Charge transfer with three strictly correlated electrons on 6 sites of a kagome lattice

A finite lattice model has three electrons, at most one per site. Along two unit vectors at 60°, the sites are A (2,0), B (3,0), C (4,0), D (1,1), E (0,2), F (2,2):

    A B C
   D
  E   F

The gate-screened pair energy 200(1/r − 1/√(r² + 16)) is rounded to w = 151, 70, 55, 34, 20 at squared distances r² = 1, 3, 4, 7, 12. For 0 ≤ x ≤ 0.8 the mean occupations are ρ = A 0.6, B x, C 0.8 − x, D 0.45, E 0.65, F 0.5. A plan is a mixture of configurations (lists of occupied sites) with these means, and V(x) is the least mean repulsion of any plan.

The pair energies are
    B   C   D   E  F
A 151  55 151  55 55
B     151  70  34 70
C          34  20 55
D             151 70
E                 55

Lower bounds. For a potential u on the sites, let c be the least of repulsion minus summed u over the 20 configurations. Averaging over a plan gives V(x) ≥ c + Σ u_i ρ_i(x), a line of slope u_B − u_C. Each u below is optimal at the stated x, and a configuration that attains c is in brackets.
1. At x = 0, u = (116, 50, 0, 191, 81, 35) has c = 240 − 307 = −67 (ACD) and Σuρ = 225.7 + 50x, so V ≥ 158.7 + 50x.
2. At x = 0.8, u = (177, 111, 0, 192, 81, 36) has c = 240 − 369 = −129 (ABE) and Σuρ = 263.25 + 111x, so V ≥ 134.25 + 111x.
3. Lines 1 and 2 cross at x ≈ 0.40, where u = (175, 110, 0, 190, 80, 35) has c = 240 − 365 = −125 (ABE) and Σuρ = 260 + 110x, so V ≥ 135 + 110x.
4. Lines 1 and 3 cross at x ≈ 0.40, where u = (116, 51, 0, 190, 80, 35) has c = 240 − 306 = −66 (ACD) and Σuρ = 224.6 + 51x, so V ≥ 158.6 + 51x.

Upper bounds. At both ends, and wherever the highest line changes, a plan attains it:
x = 0: 0.35 ACE + 0.3 CDF + 0.2 AEF + 0.1 CDE + 0.05 ACD costs 0.35·130 + 0.3·159 + 0.2·165 + 0.1·205 + 0.05·240 = 158.7.
Lines 1 and 4, x = 0.1: 0.35 ACE + 0.3 CDF + 0.2 AEF + 0.1 BDE + 0.05 ACD costs 0.35·130 + 0.3·159 + 0.2·165 + 0.1·255 + 0.05·240 = 163.7.
Lines 4 and 3, x = 23.6/59 = 0.4: 0.35 ACE + 0.3 BDF + 0.2 AEF + 0.1 BDE + 0.05 ACD costs 0.35·130 + 0.3·210 + 0.2·165 + 0.1·255 + 0.05·240 = 179.
Lines 3 and 2, x = 0.75: 0.35 ABE + 0.3 BDF + 0.2 AEF + 0.1 BDE + 0.05 ACD costs 0.35·240 + 0.3·210 + 0.2·165 + 0.1·255 + 0.05·240 = 217.5.
x = 0.8: 0.4 ABE + 0.3 BDF + 0.15 AEF + 0.1 BDE + 0.05 ADF costs 0.4·240 + 0.3·210 + 0.15·165 + 0.1·255 + 0.05·276 = 223.05.
Mixing neighbouring plans attains it in between, so V is exact throughout. Its greatest sag below its end-to-end chord is 11.88, and relative to that the largest gap was 2.9% with 2 lines and 2.5% with 3.

At a kink two potentials are optimal, so their difference stops a combination of counts n from fluctuating:
x | slope | in every optimal plan
0.1 | 50 → 51 | n(B) − n(DE) = −1
0.4 | 51 → 110 | n(AB) = 1
0.75 | 110 → 111 | n(AD) − n(C) = 1
For any bias b between 51 and 110, V(x) − bx is least at x = 0.4.